BN¹¹⁺ at a bond length of 0.3: a lower bound from the local energy, built term by term

An electron moves around two fixed nuclei on the z axis: A, of charge 7, at z = −0.15, and B, of charge 5, at z = 0.15. Its distances are a from A and b from B. E is the ground-state energy. In atomic units, without the constant Coulomb energy between A and B,
  H = −∇²/2 + V, with V = −7/a − 5/b.
A large variational calculation gives E ≈ −42.7664 (computed), and the continuum starts at 0. The task is to prove a lower bound without a basis set.

Use the prolate spheroidal coordinates λ = 10(a + b)/3 and μ = 10(a − b)/3, and let p = λ² − μ², so that λ ≥ 1, −1 ≤ μ ≤ 1 and V = 40μ/(3p) − 80λ/p. The lowest state is unique and has no nodes, so it is a function of λ and μ. With Δ = ∇²,
  |∇λ|² = 400(λ² − 1)/(9p), |∇μ|² = 400(1 − μ²)/(9p), ∇λ·∇μ = 0, Δλ = 800λ/(9p), Δμ = −800μ/(9p).

The local energy of φ = exp(−S) is
  W = Hφ/φ = V + ΔS/2 − |∇S|²/2.
For any state ψ of this form, integration by parts gives ⟨ψ|H − W|ψ⟩ = ∫|∇ψ − ψ∇φ/φ|²/2 ≥ 0, so E ≥ inf W (Barta's inequality). Here S must be finite inside the region. It may have cusps, but no kink across a surface, which would add a delta function to W. W is concave in the coefficients of S, so optimizing them is a convex problem with one constraint for each configuration, and only a few constraints are active. Adding a multiple of f to S changes W at the rate Δf/2 − ∇S·∇f. It can raise the best bound by at most its coefficient times the sum of these rates, weighted by the active constraints' Lagrange multipliers. Limits are for ε → 0⁺. Where W diverges, the constraint is that its leading coefficient is not negative, and the rates are those of that coefficient. The rates use the printed coefficients. Multipliers and optimized values are only computed. The multipliers add up to 1, apart from those where W diverges, and negligible ones are left out. “Proved” means that W ≥ the bound, with its denominators cleared, was verified rigorously for all configurations by Bernstein subdivision. Proved bounds are rounded down, and the gaps and their percentages come from the bounds and E as printed.

Start with S = αλ + βμ, for which
  W = −200α²(λ² − 1)/(9p) − 200β²(1 − μ²)/(9p) + 80(5α − 9)λ/(9p) + 40(3 − 10β)μ/(9p).
With β = 0.3 and α = 1.8, E ≥ −72 is proved, which leaves a gap of 29 to the computed E.
At the optimum, the active constraints are:
  (1) λ = 3, μ = 1 (on the axis, 0.30 from B): W = −200α²/9 + 50α/3 − 50β/9 − 85/3, multiplier 1
  (2) λ = 1, μ = ε − 1 (at A): εW → 200α/9 + 200β/9 − 140/3, multiplier 1.5
  (3) λ = 1 + ε, μ = 1 (at B): εW → 200α/9 − 200β/9 − 100/3, multiplier 1.3
Constraint (1) lies on μ = 1, where
  W = −200α²/9 + 40(3 − 10β)/(9(λ² − 1)) + 80(5α − 9)λ/(9(λ² − 1)).

Each new term comes from a scan of simple ones, with constants sized from the variational wave function. Every candidate in turn is added, with all the coefficients roughly optimized, and one is picked by how much of the gap it closes, with a penalty for a long Δf. The other candidates shown are sampled afterwards, favouring those that gain, but leaving out any that beat it or nearly tie. Pairs of the candidates shown are tried too, though some may be skipped. A pair is kept only if it looks clearly better than those tried that include the term picked and have no tiny coefficient. The search also tries dropping a term that it added earlier, or changing any constant in it. These tries are reported only when they are adopted.

Round 1. About 50 candidates are tried for a term γf, including these:
  f = λμ, Δf = 0.
  f = λμ², Δf = 800(λ − 2λμ²)/(9p).
  f = ln(3 + μ), Δf = (400(μ² − 1)/(3 + μ)² − 800μ/(3 + μ))/(9p).
  f = μ²/λ, Δf = 800(1/λ − μ²/λ³ − 3μ²/λ)/(9p).
  f = λ², Δf = 800(3λ² − 1)/(9p). It makes ε²W → −800γ²/9 at λ = 1/ε + 1, μ = 0, so γ = 0.
  f = ln(4 − μ), Δf = (800μ/(4 − μ) − 400(1 − μ²)/(4 − μ)²)/(9p).
With all the coefficients optimized again:
  f | rates at (1), (2), (3) | weighted sum | best γ | bound
  λμ | −80, 0, 0 | −80 | no gain (meaning under about 1% of what is left to gain)
  λμ² | −97, −22, −22 | −160 | −0.38 | −52.1
  ln(3 + μ) | −1.4, 11, −5.6 | 7.8 | 5.0 | −47.6
  μ²/λ | 5.0, −67, −67 | −180 | −0.44 | −50.4
  ln(4 − μ) | 1.9, −4.4, 7.4 | 4.9 | 10 | −44.0
Keep ln(4 − μ), so that S = αλ + βμ + γ ln(4 − μ).
With γ = 10, β = 2.89 and α = 1.28, E ≥ −44.05 is proved, which leaves a gap of 1.3.
At the optimum, the active constraints are:
  (1) λ = 1.47, μ = −0.72 (0.11 from A): multiplier 0.6
  (2) λ = 1.47, μ = 0.59 (0.13 from B): multiplier 0.4

Round 2. About 45 candidates are tried for a term δf, including these:
  f = ln(1.5 − μ), Δf = (800μ/(1.5 − μ) − 400(1 − μ²)/(1.5 − μ)²)/(9p).
  f = ln(0.5 + λ − μ), Δf = (800(λ + μ)/(0.5 + λ − μ) + 400(μ² − λ²)/(0.5 + λ − μ)²)/(9p).
  f = ln(λ), Δf = 400(1/λ² + 1)/(9p).
  f = ln(0.5 + λ), Δf = (800λ/(0.5 + λ) − 400(λ² − 1)/(0.5 + λ)²)/(9p).
  f = ln(3 − μ²), Δf = (800(3μ² − 1)/(3 − μ²) + 1600(μ⁴ − μ²)/(3 − μ²)²)/(9p).
  f = 1/λ, Δf = −800/(9λ³p).
With all the coefficients optimized again:
  f | rates at (1), (2) | weighted sum | best δ | bound
  ln(1.5 − μ) | −5.6, 5.5 | −1.2 | −0.16 | −43.90
  ln(0.5 + λ − μ) | −6.7, −2.0 | −4.8 | −0.047 | −43.85
  ln(λ) | −7.6, −6.9 | −7.3 | −0.097 | −43.37
  ln(0.5 + λ) | −4.3, −3.9 | −4.1 | −0.19 | −43.29
  ln(3 − μ²) | −2.0, −1.5 | −1.8 | −0.073 | −43.91
  1/λ | 10, 9.1 | 9.6 | 0.061 | −43.50
Keep ln(0.5 + λ), so that S = αλ + βμ + γ ln(4 − μ) + δ ln(0.5 + λ).
With δ = −0.19, γ = 10, β = 2.889 and α = 1.37, E ≥ −43.32 is proved, which leaves a gap of 0.55.
At the optimum, the active constraints are:
  (1) λ = 1.74, μ = 0.59 (0.17 from B): multiplier 0.42
  (2) λ = 1.77, μ = −0.72 (0.16 from A): multiplier 0.42
  (3) λ = 1, μ = −0.72 (between A and B, 0.042 from A): multiplier 0.11
  (4) λ = 1, μ = 0.6 (between A and B, 0.060 from B): multiplier 0.05
Constraint (3) lies on λ = 1, where
  W = 80(15α + 10δ − 27)/(27(1 − μ²)) + 40(3 − 10β)μ/(9(1 − μ²)) + 400γμ/(9(1 − μ²)(4 − μ)) − 200γ/(9(4 − μ)²) − 200(β − γ/(4 − μ))²/9.

Round 3. About 40 candidates are tried for a term ηf, including these:
  f = μ³, Δf = 800(μ − 2μ³)/(3p).
  f = μ²/(1 + μ²), Δf = (800(1 − 3μ²)/(1 + μ²) + 800(7μ⁴ − 5μ²)/(1 + μ²)² + 3200(μ⁴ − μ⁶)/(1 + μ²)³)/(9p).
  f = λμ².
  f = ln(1.5 − μ).
With all the coefficients optimized again:
  f | rates at (1), (2), (3), (4) | weighted sum | best η | bound
  μ³ | 9.4, −8.5, −46, 38 | −2.8 | no gain
  μ²/(1 + μ²) | −6.2, −5.0, −27, −27 | −9.0 | −0.040 | −42.98
  λμ² | −5.31, −9.21, 45.9, 22.2 | 0.061 | no gain
  ln(1.5 − μ) | 3.7, −3.5, −19, 16 | −1.2 | −0.16 | −43.17
Keep μ²/(1 + μ²), so that S = αλ + βμ + γ ln(4 − μ) + δ ln(0.5 + λ) + ημ²/(1 + μ²).
With η = −0.04, δ = −0.19, γ = 9.04, β = 2.6583 and α = 1.3621, E ≥ −42.99 is proved, which leaves a gap of 0.22.
At the optimum, the active constraints are:
  (1) λ = 1.76, μ = 0.64 (0.17 from B): multiplier 0.41
  (2) λ = 1.76, μ = −0.07 (0.25 from A): multiplier 0.26
  (3) λ = 1.75, μ = −0.83 (0.14 from A): multiplier 0.18
  (4) λ = 1, μ = −0.1 (between A and B, 0.14 from A): multiplier 0.09
  (5) λ = 1, μ = −0.84 (between A and B, 0.024 from A): multiplier 0.06

Round 4. About 40 candidates are tried for a term ζf, including these:
  f = μ², Δf = 800(1 − 3μ²)/(9p).
  f = μ⁶, Δf = 800(5μ⁴ − 7μ⁶)/(3p).
  f = ln(1.5 − μ).
  f = μ⁵, Δf = 4000(2μ³ − 3μ⁵)/(9p).
  f = ln(λ² + μ²), Δf = 800(2 + λ² + μ²)/(9(λ² + μ²)²).
  f = μ/(0.5 + λ), Δf = (−800μ/(0.5 + λ) − 800λμ/(0.5 + λ)² + 800μ(λ² − 1)/(0.5 + λ)³)/(9p).
With all the coefficients optimized again:
  f | rates at (1), (2), (3), (4), (5) | weighted sum | best ζ | bound
  μ² | −3.1, 15, −12, 48, −110 | −1.8 | −0.030 | −42.958
  μ⁶ | 18, 0.0052, 16, 0.068, 100 | 16 | 0.0017 | −42.952
  ln(1.5 − μ) | 5.0, 0.49, −5.2, 1.3, −43 | −1.2 | −0.11 | −42.913
  μ⁵ | 17, −0.050, −7.6, −0.45, −38 | 3.3 | no gain
  ln(λ² + μ²) | −24.4, −19.9, −25.8, 135, 92.2 | −2.1 | no gain
  μ/(0.5 + λ) | −0.60, −2.7, −0.72, −8.7, 120 | 5.3 | no gain
Some of their pairs, including the one that looked best, as ζf + κg:
  f | g | best ζ, κ | bound
  μ⁶ | μ⁵ | 0.0074, 0.0076 | −42.849
  μ² | μ⁵ | −0.056, −0.0036 | −42.942
  ln(1.5 − μ) | μ⁵ | −0.15, −0.0033 | −42.873
Keep μ⁶ and μ⁵, so that S = αλ + βμ + γ ln(4 − μ) + δ ln(0.5 + λ) + ημ²/(1 + μ²) + ζμ⁶ + κμ⁵.
With κ = 0.0077, ζ = 0.0076, η = −0.032, δ = −0.195, γ = 8.96, β = 2.6508 and α = 1.3624, E ≥ −42.853 is proved, which leaves a gap of 0.087.
At the optimum, the active constraints are:
  (1) λ = 1.76, μ = −0.05 (0.26 from A): multiplier 0.47
  (2) λ = 1.76, μ = 0.67 (0.16 from B): multiplier 0.21
  (3) λ = 1.76, μ = −1 (on the axis, 0.11 from A): multiplier 0.14
  (4) λ = 1, μ = −0.68 (between A and B, 0.048 from A): multiplier 0.14
  (5) λ = 1.8, μ = 1 (on the axis, 0.12 from B): multiplier 0.03
  (6) λ = 1, μ = 0.67 (between A and B, 0.050 from B): multiplier 0.01
Constraint (3) lies on μ = −1, where
  W = 400δλ/(9(0.5 + λ)(λ² − 1)) − 200δ/(9(0.5 + λ)²) + 40(10β − 2γ − 60ζ − 5η + 50κ − 3)/(9(λ² − 1)) + 80(5α − 9)λ/(9(λ² − 1)) − 200(α + δ/(0.5 + λ))²/9.

Round 5. Try other constants in the term ln(0.5 + λ), written as ln(k + λ):
  k = 0.1: −42.910
  k = 0.2: −42.892
  k = 1: −42.827
  k = 3: −43.147
Keep k = 1, so that S = αλ + βμ + γ ln(4 − μ) + δ ln(1 + λ) + ημ²/(1 + μ²) + ζμ⁶ + κμ⁵.
With κ = 0.0077, ζ = 0.0076, η = −0.032, δ = −0.309, γ = 8.954, β = 2.6492 and α = 1.3882, E ≥ −42.831 is proved, which leaves a gap of 0.065.
At the optimum, the active constraints are:
  (1) λ = 1.39, μ = −0.68 (0.11 from A): multiplier 0.38
  (2) λ = 1.4, μ = −0.05 (0.20 from A): multiplier 0.29
  (3) λ = 1.39, μ = 0.66 (0.11 from B): multiplier 0.15
  (4) λ = 1/ε + 1, μ = 0 (far away, in the midplane): W → −200α²/9, multiplier 0.09
  (5) λ = 1.4, μ = −1 (on the axis, 0.060 from A): multiplier 0.07
  (6) λ = 1.4, μ = 1 (on the axis, 0.060 from B): multiplier 0.02
Constraint (4) lies on λ = 1/ε + 1, where
  W → −200α²/9.

Round 6. About 30 candidates are tried for a term νf, including these:
  f = μ³.
  f = ln(3 + λ²), Δf = (800(3λ² − 1)/(3 + λ²) + 1600(λ² − λ⁴)/(3 + λ²)²)/(9p).
  f = ln(5 + λ − μ), Δf = (800(λ + μ)/(5 + λ − μ) + 400(μ² − λ²)/(5 + λ − μ)²)/(9p).
  f = ln(2 + λ − μ), Δf = (800(λ + μ)/(2 + λ − μ) + 400(μ² − λ²)/(2 + λ − μ)²)/(9p).
One more from the sample is left out, because its weighted sum of rates is unreliable.
With all the coefficients optimized again:
  f | rates at (1), (2), (3), (4), (5), (6) | weighted sum | best ν | bound
  μ³ | −22, −3.5, 8.4, 0, 140, −140 | −1.1 | no gain
  ln(3 + λ²) | 4.9, 3.4, 4.8, 0, 6.9, 6.9 | 4.2 | 0.0056 | −42.805
  ln(5 + λ − μ) | −0.68, 1.5, 3.8, 0, −5.5, 9.4 | 0.55 | 0.022 | −42.819
  ln(2 + λ − μ) | −1.8, 2.0, 6.3, 0, −9.7, 19 | 0.54 | 0.0048 | −42.826
Keep ln(3 + λ²), so that S = αλ + βμ + γ ln(4 − μ) + δ ln(1 + λ) + ημ²/(1 + μ²) + ζμ⁶ + κμ⁵ + ν ln(3 + λ²).
With ν = 0.0056, κ = 0.0076, ζ = 0.0073, η = −0.033, δ = −0.3154, γ = 8.92, β = 2.6404 and α = 1.3879, E ≥ −42.807 is proved, which leaves a gap of 0.041.
At the optimum, the active constraints are:
  (1) λ = 2, μ = 0.66 (0.20 from B): multiplier 0.347
  (2) λ = 1.17, μ = −0.68 (0.074 from A): multiplier 0.24
  (3) λ = 1.17, μ = −0.05 (0.17 from A): multiplier 0.2
  (4) λ = 2, μ = −1 (on the axis, 0.15 from A): multiplier 0.14
  (5) λ = 2, μ = 1 (on the axis, 0.15 from B): multiplier 0.05
  (6) λ = 1.2, μ = −1 (on the axis, 0.030 from A): multiplier 0.01
  (7) λ = 1/ε + 1, μ = 0 (far away, in the midplane): W → −200α²/9, multiplier 0.009
  (8) λ = 1.17, μ = 0.66 (0.077 from B): multiplier 0.003
  (9) λ = 2, μ = −0.7 (0.20 from A): multiplier 0.001

Round 7. About 25 candidates are tried for a term τf, including these:
  f = ln(λ² + μ²).
  f = ln(1.2 − μ²), Δf = (800(3μ² − 1)/(1.2 − μ²) + 1600(μ⁴ − μ²)/(1.2 − μ²)²)/(9p).
  f = μ²/(0.3 + μ²), Δf = (800(1 − 3μ²)/(0.3 + μ²) + 800(7μ⁴ − 5μ²)/(0.3 + μ²)² + 3200(μ⁴ − μ⁶)/(0.3 + μ²)³)/(9p).
  f = μ³.
  f = 1/(1.3 + μ), Δf = (800μ/(1.3 + μ)² + 800(1 − μ²)/(1.3 + μ)³)/(9p).
  f = λμ².
  f = μ/λ, Δf = −800(μ/λ³ + μ/λ)/(9p).
With all the coefficients optimized again:
  f | best τ | bound
  ln(λ² + μ²) | no gain
  ln(1.2 − μ²) | 0.0021 | −42.790
  μ²/(0.3 + μ²) | 0.0022 | −42.792
  μ³ | −0.00070 | −42.805
  1/(1.3 + μ) | −0.0021 | −42.792
  λμ² | no gain
  μ/λ | no gain
Keep ln(1.2 − μ²), so that S = αλ + βμ + γ ln(4 − μ) + δ ln(1 + λ) + ημ²/(1 + μ²) + ζμ⁶ + κμ⁵ + ν ln(3 + λ²) + τ ln(1.2 − μ²).
With τ = 0.002, ν = 0.0056, κ = 0.0077, ζ = 0.0099, η = −0.0303, δ = −0.3156, γ = 8.925, β = 2.64194 and α = 1.38763, E ≥ −42.791 is proved, which leaves a gap of 0.025.

In all, S = 1.38763λ + 2.64194μ + 8.925 ln(4 − μ) − 0.3156 ln(1 + λ) − 0.0303μ²/(1 + μ²) + 0.0099μ⁶ + 0.0077μ⁵ + 0.0056 ln(3 + λ²) + 0.002 ln(1.2 − μ²)
gives E ≥ −42.791. The gap is 0.084% of the first one, and 0.058% of the binding energy. Optimized, all the terms give −42.790, and leaving out one that was added earlier would give:
  without ln(4 − μ): −45.7
  without ln(1 + λ): −43.26
  without μ²/(1 + μ²): −42.945
  without μ⁶: −42.893
  without μ⁵: −42.907
  without ln(3 + λ²): −42.812